Concavity in a coupling for Rydberg atoms with blockade on a graph of five sites and six bonds

The bonds ⟨ij⟩ are 1–2, 1–3, 2–3, 2–4, 3–4, 4–5. Each atom is 0 or 1 (excited, at energy δ), and bonded atoms are never both excited. Each allowed flip has amplitude −g. Bound the lowest eigenvalue E(δ) over the whole range given, and at its midpoint the ground-state mean O of dH/dδ, which is the number of excited sites.
  (a) g = 3; −3 ≤ δ ≤ −1
  (b) g = 1; −6 ≤ δ ≤ 0
  (c) g = 1; −5 ≤ δ ≤ −3

Bounds are rounded outwards (lower ones down, upper ones up). Percentages come from the rounded numbers as printed.

(a) No off-diagonal element is positive, so by Perron–Frobenius some ground state is nonnegative and has every symmetry. Up to the site permutation (2 3), the amplitudes (with their weights) are ψ₁ on 00000 (1), ψ₂ on 10000 (1), ψ₃ on 01000 (2), ψ₄ on 00010 (1), ψ₅ on 00001 (1), ψ₆ on 10010 (1), ψ₇ on 10001 (1), ψ₈ on 01001 (2). The weight w counts the configurations that share an amplitude. H is symmetric for the squared norm Σ wψ², and ⟨H⟩ = Σ wψ(Hψ)/Σ wψ². On the amplitudes, H acts as
  (Hψ)₁ = −3ψ₂ − 6ψ₃ − 3ψ₄ − 3ψ₅
  (Hψ)₂ = −3ψ₁ + δψ₂ − 3ψ₆ − 3ψ₇
  (Hψ)₃ = −3ψ₁ + δψ₃ − 3ψ₈
  (Hψ)₄ = −3ψ₁ + δψ₄ − 3ψ₆
  (Hψ)₅ = −3ψ₁ + δψ₅ − 3ψ₇ − 6ψ₈
  (Hψ)₆ = −3ψ₂ − 3ψ₄ + 2δψ₆
  (Hψ)₇ = −3ψ₂ − 3ψ₅ + 2δψ₇
  (Hψ)₈ = −3ψ₃ − 3ψ₅ + 2δψ₈

For any positive ψ, the lowest level is a weighted average of the entry-by-entry ratios Hψ/ψ, as the overlap of ψ with that nonnegative ground state shows. So the least ratio is a lower bound (Barta). Barta's bound at the two ends:
  at δ = −3, ψ = (46, 42, 29, 26, 59, 33, 49, 43) gives Hψ = (−555, −510, −354, −315, −720, −402, −597, −522) and E ≥ −354/29 ≥ −12.21
  at δ = −1, ψ = (56, 41, 30, 29, 53, 27, 36, 32) gives Hψ = (−549, −398, −294, −278, −521, −264, −354, −313) and E ≥ −59/6 ≥ −9.84
A minimum of linear functions is concave, so in between E lies above the chord through these bounds: E ≥ −8.655 + 1.185δ.

The trial state (13, 11, 8, 7, 15, 8, 11, 10) gives
  E ≤ [−1911 − 1056 − 1104 − 441 − 1980 − 432 − 858 − 1380 + (121 + 128 + 49 + 225 + 128 + 242 + 400)δ]/(169 + 121 + 128 + 49 + 225 + 64 + 121 + 200) = (−9162 + 1293δ)/1077,
so −11.025 ≤ E(−2) ≤ −10.9. The midpoint's ground state is a trial state at both ends, so E(midpoint ± s) ≤ E(midpoint) ± sO. Thus (−9.84 + 10.9) ≤ O ≤ (−10.9 + 12.21), or 1.060 ≤ O ≤ 1.310. Numerically (uncertified) E(−2) ≈ −10.912 and O ≈ 1.189, so the range is 21% of |O|.

(b) Now
  (Hψ)₁ = −ψ₂ − 2ψ₃ − ψ₄ − ψ₅
  (Hψ)₂ = −ψ₁ + δψ₂ − ψ₆ − ψ₇
  (Hψ)₃ = −ψ₁ + δψ₃ − ψ₈
  (Hψ)₄ = −ψ₁ + δψ₄ − ψ₆
  (Hψ)₅ = −ψ₁ + δψ₅ − ψ₇ − 2ψ₈
  (Hψ)₆ = −ψ₂ − ψ₄ + 2δψ₆
  (Hψ)₇ = −ψ₂ − ψ₅ + 2δψ₇
  (Hψ)₈ = −ψ₃ − ψ₅ + 2δψ₈

Barta's bound at the two ends:
  at δ = −6, ψ = (3, 9, 5, 4, 15, 20, 36, 30) gives Hψ = (−38, −113, −63, −47, −189, −253, −456, −380) and E ≥ −38/3 ≥ −12.67
  at δ = 0, ψ = (38, 25, 19, 18, 31, 15, 19, 17) gives Hψ = (−112, −72, −55, −53, −91, −43, −56, −50) and E ≥ −56/19 ≥ −2.95
The chord gives E ≥ −2.95 + 1.62δ.

The trial state (4, 6, 4, 3, 10, 8, 14, 12) gives
  E ≤ [−108 − 156 − 128 − 36 − 420 − 72 − 224 − 336 + (36 + 32 + 9 + 100 + 128 + 392 + 576)δ]/(16 + 36 + 32 + 9 + 100 + 64 + 196 + 288) = (−1480 + 1273δ)/741,
so −7.810 ≤ E(−3) ≤ −7.15. The ends then give (−2.95 + 7.15)/3 ≤ O ≤ (−7.15 + 12.67)/3, or 1.400 ≤ O ≤ 1.840. Numerically E(−3) ≈ −7.153 and O ≈ 1.724, so the range is 26% of |O|.

(c) Now
  (Hψ)₁ = −ψ₂ − 2ψ₃ − ψ₄ − ψ₅
  (Hψ)₂ = −ψ₁ + δψ₂ − ψ₆ − ψ₇
  (Hψ)₃ = −ψ₁ + δψ₃ − ψ₈
  (Hψ)₄ = −ψ₁ + δψ₄ − ψ₆
  (Hψ)₅ = −ψ₁ + δψ₅ − ψ₇ − 2ψ₈
  (Hψ)₆ = −ψ₂ − ψ₄ + 2δψ₆
  (Hψ)₇ = −ψ₂ − ψ₅ + 2δψ₇
  (Hψ)₈ = −ψ₃ − ψ₅ + 2δψ₈

Barta's bound at the two ends:
  at δ = −5, ψ = (7, 17, 10, 7, 29, 31, 59, 50) gives Hψ = (−73, −182, −107, −73, −311, −334, −636, −539) and E ≥ −10.78
  at δ = −3, ψ = (12, 19, 12, 9, 31, 24, 43, 37) gives Hψ = (−83, −136, −85, −63, −222, −172, −308, −265) and E ≥ −43/6 ≥ −7.17
The chord gives E ≥ −1.755 + 1.805δ.

The trial state (2, 5, 3, 2, 8, 8, 14, 12) gives
  E ≤ [−42 − 120 − 84 − 20 − 320 − 56 − 182 − 264 + (25 + 18 + 4 + 64 + 128 + 392 + 576)δ]/(4 + 25 + 18 + 4 + 64 + 64 + 196 + 288) = (−1088 + 1207δ)/663,
so −8.975 ≤ E(−4) ≤ −8.92. The ends then give (−7.17 + 8.92) ≤ O ≤ (−8.92 + 10.78), or 1.750 ≤ O ≤ 1.860. Numerically E(−4) ≈ −8.926 and O ≈ 1.814, so the range is 6.1% of |O|.